Combining N-representability conditions on a budget: 8 electrons in 8 orbitals of acrylic acid with its C1–H7 bond stretched to 2.80 Å

Acrylic acid (C₃H₄O₂, SMILES C=CC(=O)O, with its heavy atoms numbered from the left), with its C1–H7 bond stretched from 1.08 to 2.80 Å. Bond lengths in Å: C1–C2 1.33; C2–C3 1.48; C1–H6 1.08. We keep 8 electrons in 8 localized RHF/6-31G orbitals, and freeze the other 30. Filled in the mean field: 1 = σ(C2–C3), 2 = σ(C1–H6), 3 = σ(C1–H7), 4 = π(C1–C2). Empty: 5 = π*(C1–C2), 6 = σ*(C1–H7), 7 = σ*(C1–H6), 8 = σ*(C2–C3).

H = Σ h_pq E_pq + ½ Σ (pq|rs)(E_pq E_rs − δ_qr E_ps), where E_pq = a_p†a_q + b_p†b_q, and a and b annihilate up and down electrons. Our bounds are for this finite model, defined by these rounded integrals, with h_pq = h_qp, (pq|rs) = (qp|rs) = (rs|pq) and all others zero. Repulsion integrals under 15 were replaced by their mean field. All energies are in millihartree.
h11 = −3178, h22 = −3207, h33 = −2287, h44 = −2876, h55 = −2717, h66 = −2286, h77 = −2255, h88 = −2138, h12 = 33, h13 = −27, h16 = 42, h17 = −23, h18 = −210, h23 = −14, h26 = −24, h27 = −325, h28 = 3, h36 = −605, h37 = −53, h38 = −32, h45 = −117, h67 = 7, h68 = 1, h78 = 66
(11|11) = 715, (11|22) = 220, (11|33) = 207, (11|44) = 391, (11|55) = 381, (11|66) = 217, (11|77) = 221, (11|88) = 651, (22|22) = 694, (22|33) = 317, (22|44) = 357, (22|55) = 419, (22|66) = 337, (22|77) = 643, (22|88) = 229, (33|33) = 392, (33|44) = 269, (33|55) = 298, (33|66) = 413, (33|77) = 305, (33|88) = 208, (44|44) = 445, (44|55) = 459, (44|66) = 287, (44|77) = 346, (44|88) = 393, (55|55) = 503, (55|66) = 322, (55|77) = 401, (55|88) = 388, (66|66) = 453, (66|77) = 325, (66|88) = 220, (77|77) = 651, (77|88) = 229, (88|88) = 642
(14|14) = 24, (15|15) = 20, (18|18) = 153, (23|23) = 25, (24|24) = 19, (25|25) = 36, (26|26) = 24, (27|27) = 153, (36|36) = 187, (37|37) = 19, (45|45) = 137, (48|48) = 15, (57|57) = 20, (58|58) = 18, (67|67) = 19
(11|16) = −42, (11|17) = 23, (11|18) = −17, (11|27) = 31, (11|28) = −15, (11|36) = 56, (11|38) = 24, (11|45) = −111, (11|67) = −22, (22|18) = 32, (22|23) = −24, (22|26) = −15, (22|27) = 24, (22|28) = 27, (22|36) = 149, (22|37) = 40, (22|45) = 118, (22|68) = −17, (33|18) = 15, (33|23) = 24, (33|26) = 20, (33|27) = 52, (33|38) = −16, (33|45) = 62, (44|18) = 67, (44|27) = 67, (44|36) = 109, (44|45) = −18, (44|67) = −27, (44|68) = −16, (55|18) = 77, (55|27) = 90, (55|36) = 133, (55|67) = −26, (55|68) = −21, (66|18) = 20, (66|23) = 23, (66|26) = 18, (66|27) = 70, (66|37) = −15, (66|38) = −17, (66|45) = 69, (77|17) = −15, (77|18) = 31, (77|23) = −30, (77|26) = −18, (77|27) = −15, (77|28) = 24, (77|36) = 141, (77|37) = 39, (77|45) = 107, (77|68) = −17, (88|16) = −36, (88|17) = 20, (88|27) = 33, (88|36) = 58, (88|38) = 24, (88|45) = −109, (88|67) = −23
(14|15) = −21, (14|58) = −17, (15|58) = 17, (18|45) = −36, (18|68) = −15, (23|26) = 23, (23|27) = 27, (24|25) = 26, (24|57) = 17, (25|47) = 16, (25|57) = 24, (27|36) = 45, (27|37) = −24, (27|45) = 39, (27|67) = −16, (36|45) = 46, (36|67) = −21, (36|68) = −18, (48|58) = −15

What is the best lower bound on the energy E of the lowest singlet that we can find, if the conditions that we add to P, Q and G may cost 5000 in all? The variational 2-RDM (two-electron reduced density matrix) lower bound, or bootstrap, is a semidefinite program. Its unknowns are the one- and two-body moments (expectation values), and it minimizes ⟨H⟩ under conditions that the true state meets. The moments that it finds, the minimizer, need not be those of any state. They can be taken real, and averaged over spin rotations and the changes of orbitals' signs that leave H unchanged. We start with the sum rules ⟨N⟩ = 8, ⟨E_pq N⟩ = 8⟨E_pq⟩ and ⟨S²⟩ = 0, and with ⟨O†O⟩ ≥ 0 for every O that removes two electrons (the P condition), adds two (Q) or moves one (G).

For orbital 1, say, α1 = a1†a1, β1 = b1†b1, α1′ = 1 − α1, n1 = E11, m1 = 2 − n1, S1 is its spin, and z1 and s1 project on zero and single occupation. A configuration lists the number of electrons in each orbital. The upper bound comes from a trial state, here the lowest singlet eigenvector, at −14106.668. Its main configurations, with their weights rounded down, are 22220000 72.4%, 22020200 21.5%, 22202000 2.5%, 22002200 0.78%, 20220020 0.50%, 22020110 0.43%. Numbers are computed in floating point unless they are called proved. Proved bounds are rounded outwards. Unproved energies and gains can be off by 1 in their last digit, as we round them so that they add up. Working uses the printed numbers, an expectation value given without working uses the unrounded moments, and a 0 may be a small number rounded.

P, Q and G give −14114.112, which leaves a gap of 7.444. We show a few of the moments, rounded, in units of 10⁻⁴. We mostly pick ones that differ a lot from the trial state's, or that a test below depends on.
moment | meaning | trial state | minimizer
z2 | σ(C1–H6) empty | 76 | 113
m2n8 | holes in σ(C1–H6) times electrons in σ*(C2–C3) | 3 | 144
m4n5 | holes in π(C1–C2) times electrons in π*(C1–C2) | 1407 | 1584
m4n6 | holes in π(C1–C2) times electrons in σ*(C1–H7) | 355 | 132
S2·S5 | spin correlation of σ(C1–H6) and π*(C1–C2) | 3 | 12
E42E75 | electrons from σ(C1–H6) to π(C1–C2) and from π*(C1–C2) to σ*(C1–H6) | −249 | −354
E63E54 | electrons from σ(C1–H7) to σ*(C1–H7) and from π(C1–C2) to π*(C1–C2) | −606 | −1048
Against the trial state, the minimizer changes the terms of H that move no electrons by +9.76. Among the others, it saves most on moving two electrons from σ(C1–H7) and π(C1–C2) to π*(C1–C2) and σ*(C1–H7) (−4.07), then a pair from σ(C1–H6) to σ*(C1–H6) (−2.64), then a pair from π(C1–C2) to π*(C1–C2) (−1.73).

Erdahl's T1 condition is ⟨O†O + OO†⟩ ≥ 0 for any sum O of products of three annihilators. The three-body terms cancel. T2 is like T1, but for products of a creator followed by two annihilators. The negative eigenvalues of the whole T1 matrix, over spin orbitals, add up to −2620 in those units, with most weight on products of the orbitals 148 (7%), 356 (6%), 267 (5%) and 345 (5%). Those of T2 add up to −12613, led by 4†27 (3%), 5†45 (2%), 3†27 (2%) and 5†18 (2%).

To find the numbered tests, we scan thousands of simple inequalities at the minimizer, and pick a few that it breaks, favouring short ones with a large estimated gain.

(1) The spin of π*(C1–C2) can couple to σ(C1–H6) only while that holds one electron, and S2·S5 is −¾ in a singlet and ¼ in a triplet. So S2·S5 ≤ ¼ s2.
⟨¼ s2 − S2·S5⟩ = ¼(16) − 12 = −8, which is impossible. The trial state gives 7. Mixing in 8/15 ≈ 53% of the trial state would repair it, so alone it can close at most that much of the gap.

(2) This tests the amplitude for moving two electrons from σ(C1–H6) and π*(C1–C2) to π(C1–C2) and σ*(C1–H6) with the T2 operators u = b2†a2a7, v = b2†a4a5 and w = b4†a2a5, writing (u,v) for ⟨u†v + vu†⟩.
(u,u) = ⟨α2β2′α7 + α2′β2α7′⟩ = ⟨α2′ − α2′β2′ − α2′α7 + β2′α7⟩ = 120 − 113 − 115 + 110 = 2
(v,v) = ⟨β2′α4α5 + β2α4′α5′⟩ = ⟨α4′ − β2′α4′ + β2′α5 − α4′α5⟩ = 408 − 47 + 54 − 405 = 10
(w,w) = ⟨α2β4′α5 + α2′β4α5′⟩ = ⟨α2′ − α2′β4′ − α2′α5 + β4′α5⟩ = 120 − 47 − 46 + 387 = 414
(u,v) = ⟨a2†a7†a5a4⟩ = −3
(u,w) = ⟨−a7†b4†b2a5⟩ = 85
(v,w) = ⟨−a4†b4†b2a2⟩ = −52
For O = 5u − 2v − w, (O,O) = 25(2) + 4(10) + 414 − 20(−3) − 10(85) + 4(−52) = −494, which is impossible. The trial state gives 134.

(3) This tests the amplitude for moving two electrons from σ(C1–H6) and π*(C1–C2) to π(C1–C2) and σ*(C1–H6) with the T2 operators u = b2†a2a7, v = b4†a2a4 and w = b4†a2a5.
(u,u) = ⟨α2β2′α7 + α2′β2α7′⟩ = ⟨α2′ − α2′β2′ − α2′α7 + β2′α7⟩ = 120 − 113 − 115 + 110 = 2
(v,v) = ⟨α2α4β4′ + α2′α4′β4⟩ = ⟨β4′ + α2′α4′ − α2′β4′ − α4′β4′⟩ = 408 + 37 − 47 − 379 = 19
(w,w) = ⟨α2β4′α5 + α2′β4α5′⟩ = ⟨α2′ − α2′β4′ − α2′α5 + β4′α5⟩ = 120 − 47 − 46 + 387 = 414
(u,v) = ⟨−a7†b4†b2a4⟩ = −10
(u,w) = ⟨−a7†b4†b2a5⟩ = 85
(v,w) = ⟨−a5†a4α2′ + a5†a4β4′⟩ = −0 + (−9) = −9
For O = 6u + v − w, (O,O) = 36(2) + 19 + 414 + 12(−10) − 12(85) − 2(−9) = −617, which is impossible. The trial state gives 233.

(4) This tests the amplitude for moving two electrons from σ(C1–H6) and π*(C1–C2) to π(C1–C2) and σ*(C1–H6) with the T1 operators u = b2a4a5, v = a2b4a5 and w = a4b4a7.
(u,u) = ⟨β2α4α5 + β2′α4′α5′⟩ = ⟨α5 + β2′α4′ − β2′α5 − α4′α5⟩ = 408 + 47 − 54 − 405 = −4, which is already impossible
(v,v) = ⟨α2β4α5 + α2′β4′α5′⟩ = ⟨α5 + α2′β4′ − α2′α5 − β4′α5⟩ = 408 + 47 − 46 − 387 = 22
(w,w) = ⟨α4β4α7 + α4′β4′α7′⟩ = ⟨α7 + α4′β4′ − α4′α7 − β4′α7⟩ = 144 + 379 − 32 − 36 = 455
(u,v) = ⟨−a2†b4†b2a4⟩ = −10
(u,w) = ⟨−a7†b4†b2a5⟩ = 85
(v,w) = ⟨a4†a7†a5a2⟩ = −92
For O = 4u − v − w, (O,O) = 16(−4) + 22 + 455 − 8(−10) − 8(85) + 2(−92) = −371, which is impossible. The trial state gives 120.

Three sets in braces give the orbitals for each of O's three factors. We can ask that a few orbitals have a positive reduced density matrix, with only the electron numbers and spins that the other orbitals can complete. Its higher moments are new unknowns, shared with any other condition on those orbitals.
A condition's cost is its number of Lagrange multipliers: one for an equation or inequality, and r(r + 1)/2 for each spin block with r rows, which makes 6304 for P, Q and G. Its least eigenvalue is that of its matrix at the current minimizer, in the moments' units, with a row for each distinct product of operators. Its gain is the rise in the bound when we add it and solve again. A density matrix has a row for each allowed state. Higher moments are chosen to make the least eigenvalue as large as possible, even where kept conditions share them.
These are the candidates, each tried on its own. Some come from the tests. The others are of types drawn at random, with any orbitals picked from many choices for a large estimated gain, at this minimizer or at the one with another candidate added.
condition | cost | least eigenvalue | gain
(a) (1) alone | 1 | – | 0.049
(b) density matrices of {2,4,5}, {2,4,7}, {4,5,7} and {4,5,8} | 420 | −2.9 | 0.867
(c) T1 on {2,4,5}{2,4,6,7}{2,5,6,7} | 796 | −40 | 1.978
(d) density matrix of {2,4,5,7} | 945 | −1.1 | 2.238
(e) density matrix of {2,3,6,7} | 945 | −1.2 | 1.112
(f) density matrix of {1,4,5,8} | 945 | −0.55 | 0.586
(g) T2 on {2,4,5,7}†{2,4}{5,6,7} | 1476 | −32 | 1.757
(h) T2 on {2,3,6,7,8}†{2,7}{3,6,7} | 1865 | −49 | 0.789

Do the gains add? We try some pairs.
conditions | cost | sum of their gains | gain together
(a) and (c) | 797 | 2.027 | 2.010
(a) and (d) | 946 | 2.287 | 2.238
(a) and (e) | 946 | 1.161 | 1.189
(a) and (g) | 1477 | 1.806 | 1.757
(b) and (e) | 1365 | 1.979 | 2.034
(c) and (d) | 1741 | 4.216 | 2.608
(c) and (e) | 1741 | 3.090 | 3.049
(c) and (h) | 2661 | 2.767 | 2.427
(d) and (e) | 1890 | 3.350 | 3.729
(d) and (g) | 2421 | 3.995 | 2.493
(e) and (f) | 1890 | 1.698 | 1.691
(g) and (h) | 3341 | 2.546 | 2.201
Of these pairs, (c) and (d) overlap most, by 1.608. (d) and (e) help each other most, by 0.379.

These are all the combinations that fit the budget and leave no room for another candidate.
conditions | cost | sum of their gains | gain together
(a), (b), (c), (d), (e) and (f) | 4052 | 6.830 | 4.267
(a), (b), (c), (d), (e) and (g) | 4583 | 8.001 | 3.861
(a), (b), (c), (d), (e) and (h) | 4972 | 7.033 | 3.906
(a), (b), (c), (d), (f) and (g) | 4583 | 7.475 | 3.218
(a), (b), (c), (d), (f) and (h) | 4972 | 6.507 | 3.532
(a), (b), (c), (e), (f) and (g) | 4583 | 6.349 | 3.744
(a), (b), (c), (e), (f) and (h) | 4972 | 5.381 | 3.717
(a), (b), (c), (g) and (h) | 4558 | 5.440 | 2.806
(a), (b), (d), (e), (f) and (g) | 4732 | 6.609 | 4.259
(a), (b), (d), (g) and (h) | 4707 | 5.700 | 3.012
(a), (b), (e), (g) and (h) | 4707 | 4.574 | 3.134
(a), (b), (f), (g) and (h) | 4707 | 4.048 | 3.035
(a), (d), (e), (f) and (h) | 4701 | 4.774 | 4.297
We keep (a), (d), (e), (f) and (h). Adding up the separate gains would have chosen (a), (b), (c), (d), (e) and (g), and lost 0.436.

The gap is now 3.147. What is still wrong with the minimizer? The unit is now 10⁻⁵.
moment | meaning | trial state | minimizer
m1n6 | holes in σ(C2–C3) times electrons in σ*(C1–H7) | 646 | 1349
m4n6 | holes in π(C1–C2) times electrons in σ*(C1–H7) | 3552 | 1001
m4n8 | holes in π(C1–C2) times electrons in σ*(C2–C3) | 248 | 535
n5n6 | electrons in π*(C1–C2) times electrons in σ*(C1–H7) | 3589 | 900
E63E54 | electrons from σ(C1–H7) to σ*(C1–H7) and from π(C1–C2) to π*(C1–C2) | −6060 | −9863
Against the trial state, the minimizer changes the terms of H that move no electrons by +5.15. Among the others, it saves most on moving two electrons from σ(C1–H7) and π(C1–C2) to π*(C1–C2) and σ*(C1–H7) (−3.50).

The negative eigenvalues of T1 add up to −12016, led by 356 (9%), 138 (7%), 136 (5%) and 148 (5%). Those of T2 add up to −52896, led by 4†36 (3%), 6†36 (3%), 3†36 (2%) and 5†45 (2%).

(5) X = α1′ + α3′ − α6 takes integer values, so X(X − 1) ≥ 0.
⟨½X(X − 1)⟩ = ⟨α6 + α1′α3′ − α1′α6 − α3′α6⟩ = 23346 + 238 − 360 − 23264 = −40, which is impossible. The trial state gives 26.4.

(6) This tests the amplitude for moving an electron from σ*(C1–H7) to σ*(C2–C3) with the T1 operators u = a1a4a8 and v = a1a4a6.
(u,u) = ⟨α1α4α8 + α1′α4′α8′⟩ = ⟨α8 + α1′α4′ − α1′α8 − α4′α8⟩ = 772 + 62 − 635 − 116 = 83
(v,v) = ⟨α1α4α6 + α1′α4′α6′⟩ = ⟨α6 + α1′α4′ − α1′α6 − α4′α6⟩ = 23346 + 62 − 360 − 224 = 22824
(u,v) = ⟨a8†a6 − a8†a6α1′ − a8†a6α4′⟩ = 1644 − 30 − 33 = 1581
For O = 15u − v, (O,O) = 225(83) + 22824 − 30(1581) = −5931, which is impossible. The trial state gives 2666.

T2′ extends T2 by letting each of its two squares add its own single annihilators, on any of the same orbitals, to O.
Leaving out each addition in turn would lose 0.000, 2.457, 0.997, 0.538 and 0.045. So (1) could now be dropped. For comparison, P, Q and G would leave 2.077 with all of T1 at a cost of 15792, or 0.276 with all of T2′ at a cost of 164856.

For the conditions that we kept, the Lagrange multipliers write H as a constant plus terms with nonnegative expectation values (a sum-of-squares certificate, too long to print). Rounding them and the trial state, checking in exact arithmetic and rounding the result outwards proves −14109.816 ≤ E ≤ −14106.667.
Evaluating the certificate in the trial state shows where the remaining gap is, rounded so as to add up: 0.252 in P, 0.165 in Q, 2.044 in G, 0.150 in the density matrix of {2,4,5,7}, 0.168 in the density matrix of {2,3,6,7}, 0.278 in the density matrix of {1,4,5,8} and 0.090 in T2 on {2,3,6,7,8}†{2,7}{3,6,7}. The other condition has under 0.001.